Building the Kantorovich potential of three electrons on 8 sites of a square lattice

A finite lattice model has three electrons, at most one per site. The sites are A (3,0), B (4,0), C (0,1), D (1,1), E (3,1), F (4,1), G (2,2), H (4,2):

        A B
  C D   E F
      G   H

The softened Coulomb pair energy 240/(r + 1) is rounded to w = 120, 99, 80, 74, 63, 60, 58, 48, 47 at squared distances r² = 1, 2, 4, 5, 8, 9, 10, 16, 17. The mean occupations are ρ = A 0.9, B 0.5, C 0.2, D 0.2, E 0.5, F 0.3, G 0.2, H 0.2. A plan is a mixture of configurations (lists of occupied sites) with these means, and V is the least mean repulsion of any plan. No quantum state with these occupations has less.

The pair energies are
    B  C   D   E   F  G   H
A 120 58  74 120  99 74  74
B     47  58  99 120 63  80
C        120  60  48 74  47
D             80  60 99  58
E                120 99  99
F                    74 120
G                        80

Given any potential u on the sites, call a configuration's repulsion minus its sum of u its net energy. If c is the lowest of the 56 net energies, averaging gives V ≥ c + Σ u_i ρ_i. Start from the potential of ρ less the one unit of charge nearest the site (its own first), rounded: u = A 194, B 183, C 106, D 133, E 201, F 186, G 143, H 144. The lowest is BCE, with c = 206 − 183 − 106 − 201 = −284, so V ≥ −284 + 527.6 = 243.6.

If every lowest configuration has at most k electrons in a set S, but ρ(S) > k, raising u on S by δ gains δ(ρ(S) − k), until a fuller configuration ties. Each step scans many sets for an S with a large gain. It lists the configurations that are lowest, then one that ties with them soonest and its present net energy. A site written twice counts double, and is raised by 2δ.
1. S = ABEFH has ρ = 2.4 but gets 2 from BCE. BEH has 3 there, at 278 − 183 − 201 − 144 = −250, so δ = 34. Now u = (228, 217, 106, 133, 235, 220, 143, 178), c = −352, V ≥ 257.2.
2. S = AG has ρ = 1.1 but gets none from BCE, BEH. ABH has 1 there, at 274 − 228 − 217 − 178 = −349, so δ = 3. Now u = (231, 217, 106, 133, 235, 220, 146, 178), c = −352, V ≥ 260.5.
3. S = ABDEG has ρ = 2.3 but gets at most 2 from ABH, ACF, BCE, BEH. BDE has 3 there, at 237 − 217 − 133 − 235 = −348, so δ = 4. Now u = (235, 221, 106, 137, 239, 220, 150, 178), c = −360, V ≥ 261.7.
4. S = AEFG has ρ = 1.9 but gets 1 from ABH, BCE, BDE, BEH. ADF has 2 there, at 233 − 235 − 137 − 220 = −359, so δ = 1. Now u = (236, 221, 106, 137, 240, 221, 151, 178), c = −361, V ≥ 262.6.
5. S = ABEF has ρ = 2.2 but gets 2 from ABH, ADF, AEH, AFG, BCE, BDE, BEH. ABE has 3 there, at 339 − 236 − 221 − 240 = −358, so δ = 3. Now u = (239, 224, 106, 137, 243, 224, 151, 178), c = −367, V ≥ 263.2.
6. S = AC has ρ = 1.1 but gets at most 1 from ABE, ABH, ADF, AEF, AEH, AFG, BCE, BDE, BEH. ACF has 2 there, at 205 − 239 − 106 − 224 = −364, so δ = 3. Now u = (242, 224, 109, 137, 243, 224, 151, 178), c = −370, V ≥ 263.5.
7. S = AABCCDDEGGH has ρ = 4.2 but gets at most 4 from ABE, ABH, ACF, ADF, AEF, AEH, AFG, BCE. ABG has 5 there, at 257 − 242 − 224 − 151 = −360, so δ = 10. Now u = (262, 234, 129, 157, 253, 224, 171, 188), c = −410, V ≥ 265.5.

The lowest configurations can now be mixed into ρ, and such a plan attains the bound:
probability | configuration | repulsion | sum of u
0.2 | ABE | 120 + 120 + 99 = 339 | 749
0.2 | ABG | 120 + 74 + 63 = 257 | 667
0.2 | ADF | 74 + 99 + 60 = 233 | 643
0.2 | AEH | 120 + 74 + 99 = 293 | 703
0.1 | ACF | 58 + 99 + 48 = 205 | 615
0.1 | BCE | 47 + 99 + 60 = 206 | 616
Hence V = 0.2·339 + 0.2·257 + 0.2·233 + 0.2·293 + 0.1·205 + 0.1·206 = 265.5, which is 76.22 below the mean field, Σ_{i<j} w_ij ρ_i ρ_j = 341.72. Relative to that 76.22, the gap was 29% initially, 6.6% after step 2, 3.8% after step 4 and 2.6% after step 6.

Since c doesn't depend on ρ, the same u is a tangent bound for every other density:
charge moved | tangent bound | exact | an optimal plan
0.1 from B to H | 265.5 − 0.1·46 = 260.9 | 260.9 | 0.3 AEH + 0.2 ABG + 0.2 ADF + 0.1 ABE + 0.1 ACF + 0.1 BCE
0.1 from C to B | 265.5 + 0.1·105 = 276 | 276 | 0.3 ABE + 0.2 ADF + 0.1 ABG + 0.1 ABH + 0.1 AEH + 0.1 AFG + 0.1 BCE
0.4 from A to F | 265.5 − 0.4·38 = 250.3 | 260.5 | 0.2 ADF + 0.2 AFG + 0.2 BEF + 0.2 BEH + 0.1 ACF + 0.1 BCE
0.6 from A to C | 265.5 − 0.6·133 = 185.7 | 203.9 | 0.5 BCE + 0.2 ADH + 0.2 CFG + 0.1 ACF